Bottom of the lowest band, from local energies, in a one-dimensional lattice without a centre of inversion

A particle in the infinite continuum has H = −∇² + V, where

V = −0.4 C₁ − 0.4 C₂ − 0.4 C₃ − 0.2 C₄
C₁ = cos x
C₂ = sin x
C₃ = cos 2x
C₄ = sin 3x

Here x is the position times the lattice's wave number b, and energies are in units of ħ²b²/2m. Bound the least energy E₀, which is measured from V's mean.

Bounds are rounded outwards (lower ones down, upper ones up). Percentages come from the printed numbers.

Term by term V ≥ −(0.4×1 + 0.4×1 + 0.4×1 + 0.2×1) = −1.4, and subdividing the cell proves V ≥ v = −0.993. To improve on E₀ ≥ −0.993, write H = (∇ + ∇S)†·(∇ + ∇S) + ε, with S real and periodic. Here ε = V + ∇²S − |∇S|² is the local energy of exp(−S). The first term is nonnegative and annihilates exp(−S), so min ε ≤ E₀ ≤ max ε (Barta).

Build S from C₁, C₂, C₃ and C₄. Each symmetrized wave C below has −∇²C = tC, so its coefficient in ∇Cᵢ·∇Cⱼ is that in CᵢCⱼ times (tᵢ + tⱼ − t)/2.

wave | t | size at most
C₁ | 1 | 1
C₂ | 1 | 1
C₃ | 4 | 1
C₄ | 9 | 1
C₅ = sin 2x | 4 | 1
C₆ = cos 3x | 9 | 1
C₇ = cos 4x | 16 | 1
C₈ = sin 4x | 16 | 1
C₉ = sin 5x | 25 | 1
C₁₀ = cos 6x | 36 | 1

C₁² = 1/2 + (1/2) C₃, so |∇C₁|² = 1/2 − (1/2) C₃
C₁C₂ = (1/2) C₅, so ∇C₁·∇C₂ = −(1/2) C₅
C₁C₃ = (1/2) C₁ + (1/2) C₆, so ∇C₁·∇C₃ = C₁ − C₆
C₁C₄ = (1/2) C₅ + (1/2) C₈, so ∇C₁·∇C₄ = (3/2) C₅ − (3/2) C₈
C₂² = 1/2 − (1/2) C₃, so |∇C₂|² = 1/2 + (1/2) C₃
C₂C₃ = −(1/2) C₂ + (1/2) C₄, so ∇C₂·∇C₃ = −C₂ − C₄
C₂C₄ = (1/2) C₃ − (1/2) C₇, so ∇C₂·∇C₄ = (3/2) C₃ + (3/2) C₇
C₃² = 1/2 + (1/2) C₇, so |∇C₃|² = 2 − 2 C₇
C₃C₄ = (1/2) C₂ + (1/2) C₉, so ∇C₃·∇C₄ = 3 C₂ − 3 C₉
C₄² = 1/2 − (1/2) C₁₀, so |∇C₄|² = 9/2 + (9/2) C₁₀

For S = s₁C₁ + s₂C₂ + s₃C₃ + s₄C₄, ε has mean −0.5 s₁² − 0.5 s₂² − 2 s₃² − 4.5 s₄², and its terms include C₁ times −0.4 − s₁ − 2 s₁s₃, C₂ times −0.4 − s₂ + 2 s₂s₃ − 6 s₃s₄, C₃ times −0.4 − 4 s₃ + 0.5 s₁² − 0.5 s₂² − 3 s₂s₄ and C₄ times −0.2 − 9 s₄ + 2 s₂s₃.

The coefficients −0.4, −0.4, −0.1 and −1/45 would make ∇²S cancel V. Tuned for a term-by-term estimate, S = −0.45 C₁ − 0.34 C₂ − 0.093 C₃ − 0.015 C₄ gives
ε = −0.1773605 − 0.0337 C₁ − 0.00513 C₂ + 0.00015 C₃ − 0.00176 C₄ + 0.13275 C₅ + 0.0837 C₆ + 0.001998 C₇ + 0.02025 C₈ + 0.00837 C₉ − 0.0010125 C₁₀.
The waves add up to at most 0.2889 in size, so E₀ ≥ −0.467.

Tuned for the true minimum, S = −0.37 C₁ − 0.27 C₂ − 0.081 C₃ − 0.014 C₄ gives
ε = −0.118904 − 0.08994 C₁ − 0.093064 C₂ − 0.05534 C₃ − 0.03026 C₄ + 0.08436 C₅ + 0.05994 C₆ + 0.001782 C₇ + 0.01554 C₈ + 0.006804 C₉ − 0.000882 C₁₀.
Subdivision proves −0.238 ≤ ε ≤ 0.17 everywhere.

Since min ε is concave in S, it can be maximized numerically, and then proved by subdivision. The listed waves join S in order of their terms' sizes in the last ε above. The shortfall is measured from the upper end of −0.17472 ≤ E₀ ≤ −0.17471, which Ritz's method and a Schur complement give in 53 fully symmetric functions (the ground state is positive, so it has that symmetry).

waves in S | rounded coefficients of C₁, C₂, C₃, C₄ | E₀ ≥ | relative shortfall | time
C₁, C₂, C₃ and C₄ | −0.37, −0.27, −0.081, −0.014 | −0.2358 | 35% | 12 ms
+ C₅, C₆ | −0.44, −0.31, −0.088, −0.016 | −0.1898 | 8.6% | 16 ms
+ C₇, C₈, C₉, C₁₀ | −0.45, −0.32, −0.089, −0.018 | −0.1772 | 1.4% | 20 ms
+ 10 more from the previous row's ε | −0.45, −0.32, −0.090, −0.018 | −0.1760 | 0.74% | 32 ms

Add one wave to C₁, C₂, C₃ and C₄ and optimize again. C₆ with a rounded coefficient of 0.0077 gives E₀ ≥ −0.2104 (removing 42% of the shortfall), C₇ with 0.0021 gives −0.2182 (29%), C₈ with 0.0032 gives −0.2084 (45%), C₉ with 0.00099 gives −0.2273 (14%) and C₁₀ with 0.00032 gives −0.2330 (4.6%). C₅ removes little or nothing.

Second-order perturbation theory gives −0.4²×(1/2)/1 − 0.4²×(1/2)/1 − 0.4²×(1/2)/4 − 0.2²×(1/2)/9 ≈ −0.1822, which is provably too low, by about 4.3% of |E₀|.